Raising a lower bound for paired electrons, a few operators at a time: two O–O σ bonds and two lone pairs of trioxidane with its O1–O2 and O2–O3 bonds stretched to 2.10 Å

Trioxidane (H₂O₃, SMILES OOO, with its heavy atoms numbered from the left), with its O1–O2 and O2–O3 bonds stretched from 1.39 to 2.10 Å. We keep 8 electrons in 6 localized RHF/6-31G orbitals, and freeze the other 18. Filled in the mean field: 1 = σ(O1–O2), 2 = σ(O2–O3), 3 = p(O1), 4 = p(O3). Empty: 5 = σ*(O1–O2), 6 = σ*(O2–O3).

We keep only the states in which every orbital is empty or holds a pair (seniority zero), so that each orbital is a pseudospin. Let b_p remove the pair from orbital p, and n_p = b_p†b_p. Operators on different orbitals commute, b_p b_p = 0 and b_p b_p† = 1 − n_p. Then H = Σ ε_p n_p + Σ_(p<q) [V_pq n_p n_q + K_pq (b_p†b_q + b_q†b_p)], where ε is the energy of a pair, V the repulsion of two pairs and K the exchange integral. It is defined by these rounded values, in millihartree, and any others are zero.
ε1 = −5530, ε2 = −5530, ε3 = −5153, ε4 = −5153, ε5 = −5322, ε6 = −5322
V12 = 1403, V13 = 1797, V14 = 813, V15 = 1668, V16 = 1386, V23 = 813, V24 = 1797, V25 = 1386, V26 = 1668, V34 = 617, V35 = 2012, V36 = 794, V45 = 794, V46 = 2012, V56 = 1372
K12 = 16, K13 = 18, K14 = 1, K15 = 242, K16 = 13, K23 = 1, K24 = 18, K25 = 13, K26 = 242, K35 = 23, K36 = 2, K45 = 2, K46 = 23, K56 = 16

E₀ is the lowest energy of this H for 4 pairs. Leaving out states can only raise the energy, so a lower bound for this H is not one for the whole active space. ⟨H⟩ is linear in the moments, the expectation values of normal-ordered products. As H is real, we can take the state to be real, so that a product and its adjoint have the same moment. Minimizing ⟨H⟩ over all values of the moments that meet a chosen set of necessary conditions is a semidefinite program, and gives a lower bound (the moment or sum-of-squares hierarchy, or bootstrap).

The conditions that we impose are:
- Products of occupations have the moments of some probability distribution over determinants with 4 pairs. Any other moment has the box bounds ±0.5.
- The square O†O has ⟨O†O⟩ ≥ 0 for every real combination O of the operators in a chosen basis, so that their moment matrix ⟨A†B⟩ is positive semidefinite. The basis can hold products of b, b† and n on up to two orbitals. The matrix has a block for each change in the number of pairs: b (with nb), b† (with nb†), b†b (with 1, n and nn), bb and b†b†. A moment enters the program when it first appears in H or in a condition, so a larger basis can bring new unknowns. So we test a candidate on the known part of its matrix, leaving out the operators whose products with it are new moments.

This H is small enough to diagonalize, so we do that first. To make a trial state, we take the main kets of the exact lowest state, and optimize and round their amplitudes. This trial state, which we don't normalize, gives an upper bound. Its kets list the orbitals that hold a pair.
ψ = 50|1 2 3 4⟩ − 24|2 3 4 5⟩ − 24|1 3 4 6⟩ + 11|3 4 5 6⟩ − |1 2 4 5⟩ − |1 2 3 6⟩
Its energy is U ≈ −14358.922, and its correlation energy, counted from its first ket, is 233. The orbitals hold 1.63, 1.63, 2.00, 2.00, 0.37 and 0.37 electrons. By the gap we mean U minus the lower bound, and by a gain or loss a rise or fall of the lower bound. We also use E₀ to judge our progress and decide when to stop.

We start with these operators in the basis:
Block b: b1, b2, b3, b4, b5, b6
The bound is then −14405.6.

At each step we look for single operators or small groups that would rule out the current minimizer, and shortlist them, mainly by cheap estimates that use ψ. We try each candidate by solving again, and keep the one that raises the bound most per operator. Those that we show or work through are picked afterwards: the winner, and a sample that favours large gains and violations. Choices are made before rounding, and ties or very near ties are broken arbitrarily. Gains, losses and computed bounds follow from the rounded gaps, so a very small gain or loss shows as zero. Moments, matrix entries, weights and other diagnostics are each rounded from unrounded values, so they can disagree in the last digits, or show as zero when small. Numbers are computed in floating point unless they are called proved. Proved bounds are rounded outwards, and the windows between them come from the printed numbers, as do percentages. By the minimizer we mean the optimal moments, taken near their analytic centre if they aren't unique.

The dual solution is a certificate: it writes ⟨H⟩ as the bound plus nonnegative terms, such as weighted squares. A term's slack is its value in ψ, so the slacks add up to the gap and show where the bound, or ψ, falls short. In a tight certificate, an operator's square can therefore have a large weight only if the operator nearly annihilates ψ. A certificate's split into squares isn't unique, so squares that we quote in different places can come from different splits. In tables, O combines the new operators, and perhaps some already in the basis, so that its square has a negative average at the minimizer.

Step 1. The gap is 46.7. We try 26 candidates, and show 10.
Terms with most slack, taking at most one from each block: 61⟨n1n3n4n6⟩ has 9; 61⟨n2n3n4n5⟩ has 9.
add | O | ⟨O†O⟩ | in ψ | gain
n2, b2†b6 | b2†b6 + 0.4 n2 | −0.24 | 0.005 | 11.5
n1b5 | b5 − 0.7 n1b5 + 0.4 b1 | −0.22 | 0.005 | 11.5
n1b6 | b6 − 0.9 n1b6 − 0.2 b1 | −0.050 | 0.066 | 3.3
n2b6 | b6 − 0.7 n2b6 + 0.4 b2 | −0.22 | 0.005 | 11.5
n4b5 | b5 − 0.8 n4b5 + 0.3 b4 | −0.082 | 0.10 | 0.3
n6b2 | b6 + 0.6 b2 − 0.5 n6b2 | −0.076 | 0.013 | 10.8
b2†, b3†, b4† | b2† − 0.6 b3† + 0.6 b4† | −1.1 | 0.19 | 6.2
b2†, b6† | b2† + 0.5 b6† | −0.31 | 0.001 | 11.6
b6†, n6b2† | n6b2† + 0.5 b6† | −0.31 | 0.001 | 11.6
n1b2†, n2b1† | n1b2† + n2b1† | −1.0 | 0.31 | 6.9
We keep n1b5.

Step 2. The gap is 35.2. We try 28 candidates, and show 8.
(a) The minimizer has ⟨b3†b5⟩ = 0.19 (−0.01 in ψ; coefficient 46 in ⟨H⟩, counting every term with this moment), ⟨n1⟩ = 0.83, ⟨n3⟩ = 1.00, ⟨n5⟩ = 0.17, ⟨n1n3⟩ = 0.83, ⟨n1n5⟩ = 0.00 and ⟨n1b3†b5⟩ = −0.04. For O = b1†b3† − b1†b5†,
⟨O†O⟩ = [1 − ⟨n1⟩ − ⟨n3⟩ + ⟨n1n3⟩] + [1 − ⟨n1⟩ − ⟨n5⟩ + ⟨n1n5⟩] − 2[⟨b3†b5⟩ − ⟨n1b3†b5⟩] = 0.00 + 0.00 − 0.46 = −0.46, against 0 in ψ.
Adding b1†b3† and b1†b5† gains 5.1.
(b) The minimizer has ⟨n2n6⟩ = 0.25 (0.00 in ψ), ⟨b2†b6⟩ = −0.5 (−0.39 in ψ; coefficient 484 in ⟨H⟩), ⟨n2⟩ = 1 and ⟨n6⟩ = 0.25. For O = b6 − 0.7 n2b6 + 0.4 b2,
⟨O†O⟩ = ⟨n6⟩ + 0.49⟨n2n6⟩ + 0.16⟨n2⟩ − 1.4⟨n2n6⟩ + 0.8⟨b2†b6⟩ = 0.25 + 0.12 + 0.16 − 0.35 − 0.40 = −0.22, against 0.005 in ψ.
Adding n2b6 would bring in 5 new moments. It gains 11.5.
Gains from other candidates: n2 and b2†b6 → 11.5; n2b1 → 6.3; n6b2 → 10.7; b1† and n1b3† → 6.5; b2†, b3† and b4† → 6.2; n1b3† and n3b1† → 6.5.
We keep n2b6.

Step 3. The gap is 23.72. We try 32 candidates, and show 8.
Terms with most slack: 15(0.5 + ⟨b1†b2⟩) has 7; 13(0.5 + ⟨b1†b3⟩) has 7; 13(0.5 + ⟨b2†b4⟩) has 7.
The off-diagonal moments that lower the minimizer's energy most, relative to ψ, are ⟨b1†b3⟩ = −0.5 (0.01 in ψ; coefficient 36 in ⟨H⟩), ⟨b2†b4⟩ = −0.5 (0.01 in ψ; coefficient 36 in ⟨H⟩), ⟨b1†b2⟩ = −0.5 (0.00 in ψ; coefficient 32 in ⟨H⟩) and ⟨b5†b6⟩ = −0.08 (0.00 in ψ; coefficient 32 in ⟨H⟩).
The minimizer has ⟨b1†b3⟩ = −0.5 (0.01 in ψ; coefficient 36 in ⟨H⟩), ⟨n1⟩ = 0.83, ⟨n3⟩ = 1.00 and ⟨n1n3⟩ = 0.83. For O = n1b3† + 0.8 n3b1†,
⟨O†O⟩ = [⟨n1⟩ − ⟨n1n3⟩] + 0.64[⟨n3⟩ − ⟨n1n3⟩] + 1.6⟨b1†b3⟩ = 0.00 + 0.11 − 0.80 = −0.69, against 0.13 in ψ.
Adding n1b3† and n3b1† would constrain ⟨b1†b3⟩, whose box-bound term has slack 6.8. They gain 6.48.
Other candidates:
add | O | ⟨O†O⟩ | in ψ | gain
1, b2†b1, b4†b2 | b4†b2 + 0.7 b2†b1 + 0.6 | −0.58 | 0.44 | 7.72
n1b6 | b6 − 0.9 n1b6 − 0.2 b1 | −0.048 | 0.066 | 0.18
n2b3 | b3 − 0.9 n2b3 − 0.6 b2 | −0.12 | 0.49 | 0.05
n3b1 | b1 − 0.9 n3b1 + 0.4 b3 | −0.23 | 0.17 | 6.44
n4b2 | b2 − 0.9 n4b2 + 0.4 b4 | −0.23 | 0.17 | 6.44
b1†, b3†, b4† | b1† + 0.9 b3† − 0.9 b4† | −2.0 | 0.20 | 6.83
b2†b4†, b2†b6† | b2†b4† − b2†b6† | −0.45 | 0 | 5.08
We keep n3b1. To see why n3b1 and b1 go together, note that n3b1|1 2 3 4⟩ = b1|1 2 3 4⟩. So this ket of ψ is annihilated by n3b1 − b1. Its square averages to 0.0003 in ψ, against 0.82 for n3b1 alone. The new certificate has n3b1 in the square of n1b5 + 0.98 b1 − 0.98 n3b1 + 0.07 b3 + …, with weight 97.

Step 4. The gap is 17.28. We try 32 candidates, and show 9.
Terms with most slack: 14(0.5 + ⟨b1†b2⟩) has 6.8; 13(0.5 + ⟨b2†b4⟩) has 6.7.
(a) The minimizer has ⟨b2†b4⟩ = −0.5 (0.01 in ψ; coefficient 36 in ⟨H⟩), ⟨n2⟩ = 0.83, ⟨n4⟩ = 1.00 and ⟨n2n4⟩ = 0.83. For O = n2b4† + 0.8 n4b2†,
⟨O†O⟩ = [⟨n2⟩ − ⟨n2n4⟩] + 0.64[⟨n4⟩ − ⟨n2n4⟩] + 1.6⟨b2†b4⟩ = 0.00 + 0.11 − 0.80 = −0.69, against 0.13 in ψ.
Adding n2b4† and n4b2† would constrain ⟨b2†b4⟩, whose box-bound term has slack 6.7. They gain 6.45.
(b) For O = b2 − 0.9 n4b2 + 0.4 b4,
⟨O†O⟩ = ⟨n2⟩ + 0.81⟨n2n4⟩ + 0.16⟨n4⟩ − 1.8⟨n2n4⟩ + 0.8⟨b2†b4⟩ = 0.83 + 0.67 + 0.16 − 1.49 − 0.40 = −0.23, against 0.17 in ψ.
Adding n4b2 would bring in 6 new moments. It gains 6.38.
(c) For O = n2b4† + 0.8 b2†,
⟨O†O⟩ = [⟨n2⟩ − ⟨n2n4⟩] + 0.64[1 − ⟨n2⟩] + 1.6⟨b2†b4⟩ = 0.00 + 0.11 − 0.80 = −0.69, against 0.13 in ψ.
Adding b2† and n2b4† would constrain ⟨b2†b4⟩, whose box-bound term has slack 6.7. They gain 6.45.
Gains from other candidates: the constant, b2†b1 and b4†b2 → 7.70; the constant and b4†b2 → 5.91; n2b4 → 1.68; n4b1 → 0.29; b2†, b3† and b4† → 6.89; b4† and n4b2† → 6.45.
We keep n4b2. Note that n4b2|1 2 3 4⟩ = b2|1 2 3 4⟩. So this ket of ψ is annihilated by n4b2 − b2. Its square averages to 0.0003 in ψ, against 0.82 for n4b2 alone. The new certificate has n4b2 in the square of b2 − n4b2 + 0.94 n2b6 + 0.08 b4 + …, with weight 90.

Step 5. The gap is 10.90. We try 32 candidates, and show 7.
Terms with most slack: 14(0.5 + ⟨b1†b2⟩) has 7.1; the square of b5 + b6 + 0.75 b1 + 0.75 b2 + … with weight 187 has 1.6.
(a) The minimizer has ⟨b1†b2⟩ = −0.5 (0.00 in ψ; coefficient 32 in ⟨H⟩), ⟨n2⟩ = 0.82 and ⟨n1n2⟩ = 0.63. For O = b2† + n2b1†,
⟨O†O⟩ = [1 − ⟨n2⟩] + [⟨n2⟩ − ⟨n1n2⟩] + 2⟨b1†b2⟩ = 0.18 + 0.19 − 1.00 = −0.63, against 0.34 in ψ.
Adding b2† and n2b1† would constrain ⟨b1†b2⟩, whose box-bound term has slack 7.1. They gain 4.47.
(b) The minimizer has ⟨b2†b5⟩ = 0.20 (0.00 in ψ; coefficient 26 in ⟨H⟩). For A = b1†b2† and B = b1†b5†,
⟨A†A⟩ = 1 − ⟨n1⟩ − ⟨n2⟩ + ⟨n1n2⟩ = 0
⟨A†B⟩ = ⟨b2†b5⟩ − ⟨n1b2†b5⟩ = 0.24, ⟨B†B⟩ = 1 − ⟨n1⟩ − ⟨n5⟩ + ⟨n1n5⟩ = 0
So O = A − B has ⟨O†O⟩ = −0.48, against 0.032 in ψ.
Adding b1†b2† and b1†b5† gains 5.87.
Gains from other candidates: b1†b3 and b2†b3 → 3.87; n4b1 → 0.28; b1† and n1b2† → 4.47; n1b2† and n2b1† → 4.47; n3b4† and n4b3† → 0.14.
We keep b1†b2† and b1†b5†. The new certificate has b1†b2† in the square of b1†b5† − 0.13 b1†b2†, with weight 117.

Step 6. The gap is 5.03. We try 30 candidates.
Slack in each block or other part of the certificate, leaving out any that rounds to zero: box bounds 0.9, b 4.0, b†b† 0.1.
Terms with most slack: the square of b5 + 0.67 b1 + 0.32 b6 − 0.29 n1b5 + … with weight 400 has 2.0; 1.3(0.5 − ⟨n4b2†b3⟩) has 0.6.
Off the diagonal, the energy is lowered most by ⟨b1†b2⟩ = −0.13 (0.00 in ψ; coefficient 32 in ⟨H⟩), ⟨b3†b5⟩ = −0.06 (−0.01 in ψ; coefficient 46 in ⟨H⟩) and ⟨b2†b4⟩ = −0.04 (0.01 in ψ; coefficient 36 in ⟨H⟩).
As a check, we then solve for each operator not yet in block b, with these gains: n1b2 → 0.76; n1b3 → 0.35; n1b4 → 0.07; n1b6 → 0.45; n2b1 → 0.03; n2b3 → 0.18; n2b4 → 0.11; n2b5 → 0.00; n3b2 → 0.75; n3b4 → 0.14; n3b5 → 0.48; n3b6 → 0.74; n4b1 → 0.26; n4b3 → 0.14; n4b5 → 0.30; n4b6 → 0.00; n5b1 → 0.19; n5b2 → 0.00; n5b3 → 0.06; n5b4 → 0.00; n5b6 → 0.00; n6b1 → 0.01; n6b2 → 0.00; n6b3 → 0.00; n6b4 → 0.00; n6b5 → 0.00.
And for each not yet in block b†b†: b1†b3† → 0.58; b1†b4† → 0.22; b1†b6† → 0.29; b2†b3† → 0.00; b2†b4† → 0.00; b2†b5† → 0.00; b2†b6† → 0.31; b3†b4† → 0.00; b3†b5† → 0.00; b3†b6† → 0.00; b4†b5† → 0.00; b4†b6† → 0.00; b5†b6† → 0.00.
The best of these is also the best of our candidates. We keep n1b2. The new certificate has n1b2 in the square of b5 − 0.92 n1b5 + 0.4 b1 − 0.12 n1b2 + …, with weight 127.

Step 7. The gap is 4.27. We try 30 candidates, and show 8.
The minimizer has ⟨b2†b3⟩ = 0.47 (0.00 in ψ; coefficient 2 in ⟨H⟩), ⟨n2⟩ = 0.81, ⟨n3⟩ = 1.00, ⟨n1n2⟩ = 0.62, ⟨n1n3⟩ = 0.81 and ⟨n1b2†b3⟩ = 0.11. For O = b2 − b3 − 0.9 n1b2 + 0.9 n1b3,
⟨O†O⟩ = ⟨n2⟩ + ⟨n3⟩ + 0.81⟨n1n2⟩ + 0.81⟨n1n3⟩ − 2⟨b2†b3⟩ − 1.8⟨n1n2⟩ + 1.98⟨n1b2†b3⟩ − 1.8⟨n1n3⟩ = 2.97 (diagonal) − 3.30 (cross terms) = −0.33, against 0.35 in ψ.
Adding n1b3 would bring in 4 new moments. It gains 0.29.
Other candidates:
add | O | ⟨O†O⟩ | in ψ | gain
b3†b2, n1n3, n3n4 | b3†b2 − 0.6 n3n4 + 0.4 n1n3 | −0.41 | 0.10 | 0.66
n2b3 | b3 − n4b2 − 0.9 n2b3 + 0.7 n1b2 | −0.41 | 0.41 | 0.33
n3b2 | n4b2 − 0.9 n3b2 − 0.4 b3 | −0.23 | 0.17 | 0.51
n3b4†, n4b3† | n3b4† − n4b3† | −1.0 | <0.01 | 0.15
b1†b3† | b1†b2† − b1†b3† | −0.73 | 0.032 | 0.44
b1†b4† | b1†b4† + b1†b5† | −0.49 | 0 | 0.22
b1†b6† | b1†b2† + 0.4 b1†b6† | −0.043 | 0.0005 | 0.52
We keep b1†b6†. The new certificate has b1†b6† in the square of b1†b5† − 0.2 b1†b2† − 0.1 b1†b6†, with weight 102.

Step 8. The gap is 3.75. We try 30 candidates, and show 9.
Terms with most slack: the square of b5 + 0.76 b1 + 0.45 b6 + 0.33 b2 + … with weight 307 has 1.6.
(a) The minimizer has ⟨b3†b4⟩ = 0.5 (0.00 in ψ; coefficient 0 in ⟨H⟩), ⟨n3⟩ = 1.00, ⟨n4⟩ = 1.00 and ⟨n3n4⟩ = 1.00. For O = n3b4† − n4b3†,
⟨O†O⟩ = [⟨n3⟩ − ⟨n3n4⟩] + [⟨n4⟩ − ⟨n3n4⟩] − 2⟨b3†b4⟩ = 0.00 + 0.00 − 1.00 = −1.00, against less than 0.01 in ψ.
Adding n3b4† and n4b3† gains 0.16.
(b) The minimizer has ⟨n4b2†b3⟩ = 0.5 (0.00 in ψ; coefficient 0 in ⟨H⟩) and ⟨n2n4⟩ = 0.81. For O = b3†b4 − 0.8 b2†b4,
⟨O†O⟩ = [⟨n4⟩ − ⟨n3n4⟩] + 0.64[⟨n4⟩ − ⟨n2n4⟩] − 1.6⟨n4b2†b3⟩ = 0.00 + 0.12 − 0.80 = −0.68, against 0.12 in ψ.
Adding b2†b4 and b3†b4 gains 0.33.
(c) The minimizer has ⟨n2n3⟩ = 0.81 and ⟨n2n3n4⟩ = 0.81. For O = n4b2 − 0.9 n3b2 − 0.4 b3,
⟨O†O⟩ = ⟨n2n4⟩ + 0.81⟨n2n3⟩ + 0.16⟨n3⟩ − 1.8⟨n2n3n4⟩ − 0.8⟨n4b2†b3⟩ = 0.81 + 0.66 + 0.16 − 1.46 − 0.40 = −0.23, against 0.17 in ψ.
Adding n3b2 would bring in 4 new moments. It gains 0.50.
Gains from other candidates: n3b4 → 0.16; n3b6 → 0.47; n4b1 → 0.02; n4b3 → 0.15; b3† and n4b2† → 0.33; b1†b3† → 0.39.
We keep n3b2. Note that n3b2|1 2 3 4⟩ = b2|1 2 3 4⟩. So this ket of ψ is annihilated by n3b2 − b2. Its square averages to 0.0003 in ψ, against 0.82 for n3b2 alone. The new certificate has n3b2 in the square of b2 − 0.94 n3b2 − 0.55 n3b1 + 0.54 b1 + …, with weight 13.

Step 9. The gap is 3.25. We try 31 candidates, and show 7.
Slack by part: box bounds 0.14, b 3.11.
(a) The minimizer has ⟨n2b1†b6⟩ = −0.024 (0.000 in ψ; coefficient 0 in ⟨H⟩) and ⟨b1†b6⟩ = 0.013 (0.000 in ψ; coefficient 26 in ⟨H⟩). For A = b2†b6† and B = b1†b2†,
⟨A†A⟩ = 1 − ⟨n2⟩ − ⟨n6⟩ + ⟨n2n6⟩ = 0
⟨A†B⟩ = ⟨b1†b6⟩ − ⟨n2b1†b6⟩ = 0.038, ⟨B†B⟩ = 1 − ⟨n1⟩ − ⟨n2⟩ + ⟨n1n2⟩ = 0.03
So O = A − 0.6B has ⟨O†O⟩ = −0.035, against 0.012 in ψ.
Adding b2†b6† would bring in the new moments ⟨b1†b5†b2b6⟩ and ⟨n6b1†b2⟩. It gains 0.02.
(b) The minimizer has ⟨n1b2†b3⟩ = −0.15 (0.00 in ψ; coefficient 0 in ⟨H⟩), ⟨n2⟩ = 0.81, ⟨n3⟩ = 1.00, ⟨n1n3⟩ = 0.81, ⟨n2n3⟩ = 0.811 and ⟨b2†b3⟩ = 0.03. For O = b2 − 0.9 n3b2 + 0.7 n1b3 − 0.6 b3,
⟨O†O⟩ = ⟨n2⟩ + 0.81⟨n2n3⟩ + 0.49⟨n1n3⟩ + 0.36⟨n3⟩ − 1.8⟨n2n3⟩ + 1.4⟨n1b2†b3⟩ − 1.2⟨b2†b3⟩ − 0.84⟨n1n3⟩ = 2.224 (diagonal) − 2.386 (cross terms) = −0.162, against 0.083 in ψ.
Adding n1b3 would bring in 4 new moments. It gains 0.21.
Gains from other candidates: the constant, b3†b4 and n4 → 0.16; b4† and n4b3† → 0.16; n3b4† and n4b3† → 0.16; b1†b3† → 0.14; b1†b4† → 0.02.
We keep n1b3.

Step 10. The gap is 3.04. We try 30 candidates, and show 10.
(a) The minimizer has ⟨n1b3†b4⟩ = 0.5 (0.00 in ψ; coefficient 0 in ⟨H⟩), ⟨n4⟩ = 1.00, ⟨n1n3⟩ = 0.81 and ⟨n3n4⟩ = 0.99. For O = b4 − 0.9 n3b4 − 0.5 n1b3,
⟨O†O⟩ = ⟨n4⟩ + 0.81⟨n3n4⟩ + 0.25⟨n1n3⟩ − 1.8⟨n3n4⟩ − ⟨n1b3†b4⟩ = 1.00 + 0.80 + 0.20 − 1.78 − 0.50 = −0.28, against 0.21 in ψ.
Adding n3b4 would bring in 5 new moments. It gains 0.15.
(b) The minimizer has ⟨b3†b4⟩ = 0.5 (0.00 in ψ; coefficient 0 in ⟨H⟩) and ⟨n3⟩ = 1.00. For O = b4†b3 + 0.6 n3 − 0.8,
⟨O†O⟩ = [⟨n3⟩ − ⟨n3n4⟩] + 0.36⟨n3⟩ + 0.64 − 1.6⟨b3†b4⟩ − 0.96⟨n3⟩ = 0.01 + 0.36 + 0.64 − 0.80 − 0.96 = −0.75, against 0.040 in ψ.
Adding the constant, n3 and b4†b3 gains 0.15.
(c) For O = b3† − n3b4†,
⟨O†O⟩ = [1 − ⟨n3⟩] + [⟨n3⟩ − ⟨n3n4⟩] − 2⟨b3†b4⟩ = 0.00 + 0.01 − 1.00 = −0.99, against less than 0.01 in ψ.
Adding b3† and n3b4† gains 0.15.
Gains from other candidates: b3†b1 and b4†b1 → 0.08; n4b1 → 0.00; n4b3 → 0.15; b4†, n3b4† and n4b3† → 0.15; n3b4† and n4b3† → 0.15; b1†b3† → 0.04; b1†b4† → 0.00.
We keep n3b4. Note that n3b4|1 2 3 4⟩ = b4|1 2 3 4⟩. So this ket of ψ is annihilated by n3b4 − b4. Its square averages to less than 0.001 in ψ, against 1.0 for n3b4 alone. The new certificate has n3b4 in the square of n3b4 − b4 + 0.22 n3b2 − 0.11 n4b2 + …, with weight 2.9.

Step 11. The gap is 2.888. We try 28 candidates, and show 6.
Off the diagonal, the energy is lowered most by ⟨b3†b5⟩ = −0.046 (−0.013 in ψ; coefficient 46 in ⟨H⟩), ⟨b2†b4⟩ = −0.03 (0.01 in ψ; coefficient 36 in ⟨H⟩), ⟨b4†b6⟩ = −0.039 (−0.013 in ψ; coefficient 46 in ⟨H⟩) and ⟨b1†b3⟩ = −0.024 (0.006 in ψ; coefficient 36 in ⟨H⟩).
add | O | ⟨O†O⟩ | in ψ | gain
b2†b3, b4†b3, b6†b3 | b4†b3 + 0.9 b2†b3 + 0.5 b6†b3 | −0.095 | 0.0027 | 1.046
n2b3 | b2 − n3b2 − 0.2 b3 + 0.2 n2b3 | −0.0042 | 0.0077 | 0.023
n2b4 | b2 − n4b2 − 0.2 n2b4 + 0.2 n3b4 | −0.0043 | 0.010 | 0.092
n4b5 | b5 − n4b5 + 0.9 b2 − 0.9 n4b2 | −0.018 | 0.0002 | 0.016
b1†, n1b4†, n1b5† | n1b4† + 0.9 b1† + 0.4 n1b5† | −0.20 | 0.001 | 0.004
b1†b4† | b1†b4† − b1†b5† | −0.11 | 0 | 0.005
We keep b2†b3, b4†b3 and b6†b3. The new certificate has b6†b3 in the square of b4†b3 + 0.06 b6†b3 + 0.05 b2†b3, with weight 346.

Step 12. The gap is 1.842. We try 32 candidates, and show 11.
Terms with most slack: the square of b5 + 0.59 b1 + 0.16 b6 − 0.13 n1b5 + … with weight 385 has 1.22.
(a) The minimizer has ⟨b4†b5⟩ = 0.17 (0.00 in ψ; coefficient 4 in ⟨H⟩), ⟨n1⟩ = 0.81, ⟨n4⟩ = 1.00, ⟨n5⟩ = 0.19, ⟨n1n4⟩ = 0.81, ⟨n1n5⟩ = 0.00 and ⟨n1b4†b5⟩ = 0.00. For O = b1†b4† − b1†b5†,
⟨O†O⟩ = [1 − ⟨n1⟩ − ⟨n4⟩ + ⟨n1n4⟩] + [1 − ⟨n1⟩ − ⟨n5⟩ + ⟨n1n5⟩] − 2[⟨b4†b5⟩ − ⟨n1b4†b5⟩] = 0.00 + 0.00 − 0.34 = −0.34, against 0 in ψ.
Adding b1†b4† would bring in the new moment ⟨n1b4†b6⟩. It gains 0.024.
(b) The minimizer has ⟨n3b1†b4⟩ = −0.37 (0.00 in ψ; coefficient 0 in ⟨H⟩), ⟨n3⟩ = 1.00, ⟨n1n3⟩ = 0.81 and ⟨n3n4⟩ = 1.00. For O = b4†b3 + 0.8 b1†b3,
⟨O†O⟩ = [⟨n3⟩ − ⟨n3n4⟩] + 0.64[⟨n3⟩ − ⟨n1n3⟩] + 1.6⟨n3b1†b4⟩ = 0.00 + 0.12 − 0.59 = −0.47, against 0.12 in ψ.
Adding b1†b3 gains 0.017.
(c) The minimizer has ⟨n3n6⟩ = 0.18700 (0.1849 in ψ), ⟨b3†b6⟩ = −0.029 (0.000 in ψ; coefficient 4 in ⟨H⟩) and ⟨n6⟩ = 0.1870. For O = b6 − n3b6 + 0.03 b3,
⟨O†O⟩ = ⟨n6⟩ + ⟨n3n6⟩ + 0.0009⟨n3⟩ − 2⟨n3n6⟩ + 0.06⟨b3†b6⟩ = 0.18700 + 0.18700 + 0.00090 − 0.37400 − 0.00174 = −0.00084, against 0.00090 in ψ.
Adding n3b6 would bring in 4 new moments. It gains 0.114.
Gains from other candidates: b4†b2 → 0.007; n2b3 → 0.018; n4b3 → 0.016; n6b2 → 0.077; b6† and n6b2† → 0.071; n3b1†, n1b4† and n3b4† → 0.016; n2b6† and n6b2† → 0.071; b1†b3† → 0.051.
We keep n3b6. Note that n3b6|1 3 4 6⟩ = n3b2|1 2 3 4⟩. These kets have amplitudes −24 and 50 in ψ, so they cancel in n3b6 + 0.48 n3b2. Its square averages to 0.0004 in ψ, against 0.18 for n3b6 alone. The new certificate has n3b6 in the square of n3b6 − 0.75 b6 + 0.49 n3b2 − 0.37 b2 + …, with weight 658.

Step 13. The gap is 1.728. We try 31 candidates, and show 9.
Slack by part: box bounds 0.02, b†b 0.10, b 1.61.
(a) The minimizer has ⟨n3b1†b4⟩ = −0.5 (0.00 in ψ; coefficient 0 in ⟨H⟩), ⟨n3⟩ = 1.00, ⟨n1n3⟩ = 0.81 and ⟨n3n4⟩ = 1.00. For O = b4†b3 + 0.8 b1†b3,
⟨O†O⟩ = [⟨n3⟩ − ⟨n3n4⟩] + 0.64[⟨n3⟩ − ⟨n1n3⟩] + 1.6⟨n3b1†b4⟩ = 0.00 + 0.12 − 0.80 = −0.68, against 0.12 in ψ.
Adding b1†b3 gains 0.114.
(b) The minimizer has ⟨n1⟩ = 0.81 and ⟨n1n4⟩ = 0.81. For O = n1b4† + 0.8 n3b1†,
⟨O†O⟩ = [⟨n1⟩ − ⟨n1n4⟩] + 0.64[⟨n3⟩ − ⟨n1n3⟩] + 1.6⟨n3b1†b4⟩ = 0.00 + 0.12 − 0.80 = −0.68, against 0.12 in ψ.
Adding n3b1† and n1b4† gains 0.031.
(c) The minimizer has ⟨b2†b3⟩ = 0.031 (0.000 in ψ; coefficient 2 in ⟨H⟩). For A = b1†b3† and B = b1†b2†,
⟨A†A⟩ = 1 − ⟨n1⟩ − ⟨n3⟩ + ⟨n1n3⟩ = 0
⟨A†B⟩ = ⟨b2†b3⟩ − ⟨n1b2†b3⟩ = 0.019, ⟨B†B⟩ = 1 − ⟨n1⟩ − ⟨n2⟩ + ⟨n1n2⟩ = 0.034
So O = A − 0.5B has ⟨O†O⟩ = −0.011, against 0.0080 in ψ.
Adding b1†b3† gains 0.040.
Gains from other candidates: n3, b4†b1 and n1n3 → 0.031; b5†b3 → 0.043; n1b4 → 0.018; n4b1 → 0.037; n3b1†, n1b4† and n3b4† → 0.031; b1†b4† → 0.046.
We keep b1†b3. The new certificate has b1†b3 in the square of b2†b3 + 0.48 b6†b3 + 0.022 b1†b3 + …, with weight 329.

Step 14. The gap is 1.614. We try 31 candidates, and show 10.
Off the diagonal, the energy is lowered most by ⟨b3†b5⟩ = −0.047 (−0.013 in ψ; coefficient 46 in ⟨H⟩), ⟨b1†b3⟩ = −0.023 (0.006 in ψ; coefficient 36 in ⟨H⟩) and ⟨b1†b5⟩ = −0.3897 (−0.3878 in ψ; coefficient 484 in ⟨H⟩).
add | O | ⟨O†O⟩ | in ψ | gain
1, n3, b5†b3 | b1†b3 − 0.8 n3 + 0.5 b5†b3 + 0.8 | −0.073 | 0.0003 | 1.233
1, b5†b3, n3n4 | b1†b3 − 0.8 n3n4 + 0.5 b5†b3 + 0.8 | −0.072 | 0.0005 | 1.195
n1, b5†b3, n1n3 | b1†b3 + 0.8 n1 − 0.8 n1n3 + 0.5 b5†b3 | −0.075 | 0.0003 | 0.715
b5†b3 | b1†b3 + b2†b3 + 0.5 b5†b3 + 0.5 b6†b3 | −0.014 | 0.0011 | 0.107
n2b3 | n3b2 − n4b2 + 0.2 b3 − 0.2 n2b3 | −0.0078 | 0.0079 | 0.015
n4b3 | b3 − b4 − n4b3 + 0.9 n3b4 | −0.041 | 0.011 | 0.009
n5b3 | b5 + 0.73 n1b3 + 0.7 n5b3 − 0.68 b3 + 0.5 n3b1 | −0.0025 | 0.0016 | 0.013
n1b4†, n4b3† | n1b4† − n4b3† | −0.077 | 0.0005 | 0.010
b1†b4† | b1†b4† − 0.8 b1†b2† | −0.090 | 0.021 | 0.001
b2†b3†, b2†b6† | b2†b3† + b2†b6† | −0.032 | 0 | 0.014
We keep the constant, n3 and b5†b3.

With 19 operators added, the bound is −14359.303 and the gap is 0.381. We stop here, because little is left to gain in this way.

Gains from completing one block: b†b → 0.119; b → 0.118; b† → 0.119; bb → 0.001; b†b† → 0.117.
Putting every allowed operator into the basis would leave a gap of 0.262.

To see which of the first 13 choices still matter, we take each out of the final basis in turn:
operators | gain when added | loss if removed now
n1b5 | 11.5 | 0.589
n2b6 | 11.5 | 0.007
n3b1 | 6.44 | 1.249
n4b2 | 6.38 | 0.005
b1†b2†, b1†b5† | 5.87 | 0.114
n1b2 | 0.76 | 0.096
b1†b6† | 0.52 | 0.099
n3b2 | 0.50 | 0.405
n1b3 | 0.21 | 0.000
n3b4 | 0.15 | 0.949
b2†b3, b4†b3, b6†b3 | 1.046 | 1.522
n3b6 | 0.114 | 0.314
b1†b3 | 0.114 | 1.282

A cheaper search takes the candidate with the highest score per operator at each step, without trying the others. Let −v be the lowest eigenvalue that the candidate's block would have at the minimizer, and s the average in ψ of that eigenvector's square. From the same start, each score picks up to 14 operators, and stops sooner if it finds no candidate that fits. These are its picks, and the gap after each:
By the violation v: b1† and b2† → 39.8; b3† → 33.7; b4† → 27.40; b5† → 14.01; b6† → 0.382; n6b3† → 0.382; n6b5† → 0.382; n6b1† → 0.277; n6b1, n6b2 and n6b5 → 0.277; n6b2† → 0.268; n6b4 → 0.267.
By the relative violation v/(v + s): n1b5 → 35.2; n2b6 → 23.72; n3b2 → 23.55; n4b1 → 23.36; b1†b3† and b1†b5† → 18.12; b1†b4† → 17.99; b2†b3† → 17.99; b2†b6† → 17.99; b2†b4† → 12.67; b3†b4† → 12.67; b3†b5† → 12.66; b4†b6† → 12.66; b1†b2† → 5.94.
By their product v²/(v + s): n1b2† and n2b1† → 39.8; b1†, b2† and b3† → 33.7; b4† → 27.40; b5† → 14.01; b6† → 0.382; n1b6† → 0.278; n2b5† → 0.278; n1b5 and n2b6 → 0.277; n1b5† → 0.275; n2b6† → 0.267.
The search above left 1.842 after 14 operators.

For a proof in whole numbers, we take the conditions that we chose, and leave out operators or split blocks wherever that loses little. We then search for whole numbers near their sum-of-squares certificate for 20⟨H⟩, by lattice reduction and simulated annealing, having found nothing good enough for 10⟨H⟩. Each Gram matrix Z below is given by its lower triangle. It is positive semidefinite, since in Gaussian elimination no pivot is negative, and a zero pivot has only zeros beside it, and so Σ Z_AB ⟨A†B⟩ ≥ 0.

b4†b3: 9624
b2†b3: 350 7884
1: 0 20 7181
n3: 0 −20 −7181 7181
b6†b3: 439 3791 40 −40 1831
b1†b3: 19 265 363 −363 144 809
b5†b3: 37 146 443 −443 80 403 211
Pivots: 9624, 7871, 7181, 0, 0.35, 157, 0.27

b6: 9844
b5: 320 9273
n1b5: 0 −8963 9228
n3b6: −7580 −80 0 7506
b1: 260 4840 −4809 −166 2840
b2: 4809 260 10 −3695 320 2766
n3b2: −3763 −146 0 3667 −268 −2246 2202
n2b6: −2405 0 0 732 0 −1028 271 2033
n3b1: −79 −403 520 101 −523 −188 191 0 330
n3b4: −475 −37 0 450 −22 −364 350 0 0 247
b4: 460 40 0 −414 20 360 −336 0 3 −244 242
n1b2: 31 33 −43 0 10 12 0 −40 6 0 0 3
b3: 0 17 0 0 −3 0 0 0 11 0 0 0 1
Pivots: 9844, 9263, 555, 1620, 281, 296, 2.1, 476, 0.64, 108, 0.16, 0.18, 0.16

b1†b2†: 50
b1†b6†: 31 20
Pivots: 50, 0.78

Single squares, with |O|² = O†O: 7947|b1†b5†|²
Subtract the averages of all these from 20⟨H⟩. For example, these coefficients of 20⟨H⟩ split as follows:
⟨b1†b2⟩: 640 = 640 (b)
⟨b1†b3⟩: 720 = 726 (b†b) − 6 (b)
⟨b1†b4⟩: 40 = 40 (b)
⟨b1†b5⟩: 9680 = 9680 (b)
⟨b1†b6⟩: 520 = 520 (b)
⟨b2†b3⟩: 40 = 40 (b†b)
⟨b2†b4⟩: 720 = 720 (b)
⟨b2†b6⟩: 9680 = 9618 (b) + 62 (b†b†)
⟨b3†b5⟩: 920 = 886 (b†b) + 34 (b)
⟨b4†b6⟩: 920 = 920 (b)
The part of the remainder that has only occupations is −15198 − 105423⟨n1⟩ − 113316⟨n2⟩ − 116239⟨n3⟩ − 103302⟨n4⟩ − 107766⟨n5⟩ − 116264⟨n6⟩ + 27983⟨n1n2⟩ + 37465⟨n1n3⟩ + 16260⟨n1n4⟩ + 34111⟨n1n5⟩ + 27700⟨n1n6⟩ + 26434⟨n2n3⟩ + 35940⟨n2n4⟩ + 27720⟨n2n5⟩ + 36137⟨n2n6⟩ + 22205⟨n3n4⟩ + 40451⟨n3n5⟩ + 25365⟨n3n6⟩ + 15880⟨n4n5⟩ + 40240⟨n4n6⟩ + 27440⟨n5n6⟩ − 1464⟨n2n3n6⟩.
Its lowest values on determinants are −287191 on n1n2n3n4, −287191 on n1n3n4n6, −287191 on n2n3n4n5, −287188 on n3n4n5n6, −287111 on n1n2n4n5 and −286820 on n1n2n3n6.
Every other moment cancels.
So E₀ ≥ −287191/20. The computed bound was −14359.303, so this shorter proof gives up 0.247.

With the trial state, we have proved −14359.550 ≤ E₀ ≤ −14358.921, a window of 0.629, or 0.27% of ψ's correlation energy. Our earlier diagonalization gave E₀ ≈ −14359.183, so the lower bound is off by 0.367 and the upper by 0.262.